Lowest level of a hexomino with repulsive walls

· A B C
D E · ·
F · · ·

In the union of these 6 unit squares, a particle has the energy ∫|∇ψ|² + ∮αψ², so that ∂ψ/∂n + αψ = 0 on the boundary. Here α = 2 on every wall. Bound the lowest eigenvalue λ, in the continuum. How does λ respond to a change of one wall?

Bounds are rounded outwards (lower ones down, upper ones up). Gaps come from the printed bounds.

A constant ψ gives λ ≤ (2×14)/6 = 14/3. Along a straight run of squares, the energy per unit probability is at least the lowest level of an interval with the same length and end coefficients.

direction | runs | length | α at the ends | level ≥
along x | ABC | 3 | 2, 2 | 0.631
along x | DE | 2 | 2, 2 | 1.159
along x | F | 1 | 2, 2 | 2.960
along y | AE, DF | 2 | 2, 2 | 1.159
along y | B, C | 1 | 2, 2 | 2.960

No square's two runs are cheaper than A's, so slicing gives λ ≥ 1.79.

From above, try a piecewise bilinear ψ with these corner values:

 ·  5 13  8  2
 5 18 17  7  2
12 16  6  ·  ·
 5  4  ·  ·  ·

Summed over A to F, ∫|∇ψ|² = (588 + 376 + 184 + 552 + 516 + 580)/6 = 466 and ∫ψ² = (6594 + 4738 + 904 + 6108 + 7548 + 3364)/36 = 2438/3. The integral of ψ² is 3764/3 where α = 2. So λ ≤ 4463/1219 ≤ 3.662.

Hersch's method gives each shared edge its own number p, and adds p∫ψ² over that edge to the energy on one side and −p∫ψ² on the other, which changes nothing in total. Each square then separates into intervals with these Robin coefficients at their ends (α at walls), and λ is at least the lowest square's level. The table gives each interval's two coefficients and its ground state, with rounded constants and coordinates measured within the square, and adds up the exact levels, each rounded down.

square | x ends: ground state | y ends: ground state | level ≥
A | (2, 0.52): cos(1.35x − 0.98) | (−0.11, 2): sin(0.998(1−y) + 0.46) | 1.813 + 0.996 = 2.809
B | (−0.52, 0.74): sinh(0.392(1−x) + 0.59) | (2, 2): cos(1.72y − 0.86) | −0.154 + 2.960 = 2.806
C | (−0.74, 2): sinh(0.394(1−x) + 0.20) | (2, 2): cos(1.72y − 0.86) | −0.156 + 2.960 = 2.804
D | (2, −0.25): sin(0.880x + 0.41) | (0.74, 2): cos(1.43y − 0.48) | 0.773 + 2.040 = 2.813
E | (0.25, 2): sin(1.22(1−x) + 0.55) | (2, 0.11): sin(1.15y + 0.52) | 1.496 + 1.313 = 2.809
F | (2, 2): cos(1.72x − 0.86) | (2, −0.74): sinh(0.394y + 0.20) | 2.960 − 0.156 = 2.804

Hence λ ≥ 2.804, set by C and F. Subdividing tightens this. Each row below uses the optimal p on its grid for the lower bound, and Rayleigh–Ritz with piecewise biquadratic functions for the upper one. Graded parts grow as 1:3:5:… from both ends.

parts per side | numbers p | functions | lower | upper | gap/upper | time
1 | 5 | 39 | 2.809 | 2.926 | 4.0% | 6 ms
2 equal | 34 | 125 | 2.882 | 2.920 | 1.3% | 9 ms
4 graded | 164 | 441 | 2.906 | 2.918 | 0.41% | 20 ms
8 graded | 712 | 1649 | 2.9142 | 2.9173 | 0.11% | 50 ms
16 graded | 2960 | 6369 | 2.91648 | 2.91727 | 0.027% | 0.2 s

With a single wall changed, the same two methods give these enclosures of λ, for seven of the ten walls.

wall | α | lower | upper
bottom of E | 2 → 0 | 2.447 | 2.450
right of E | 2 → 0 | 2.434 | 2.437
left of DF | 2 → 0 | 2.067 | 2.069
right of F | 2 → 0 | 2.605 | 2.608
top of D | 2 → 0 | 2.462 | 2.465
left of A | 2 → 0 | 2.442 | 2.445
bottom of BC | 2 → 0 | 2.043 | 2.046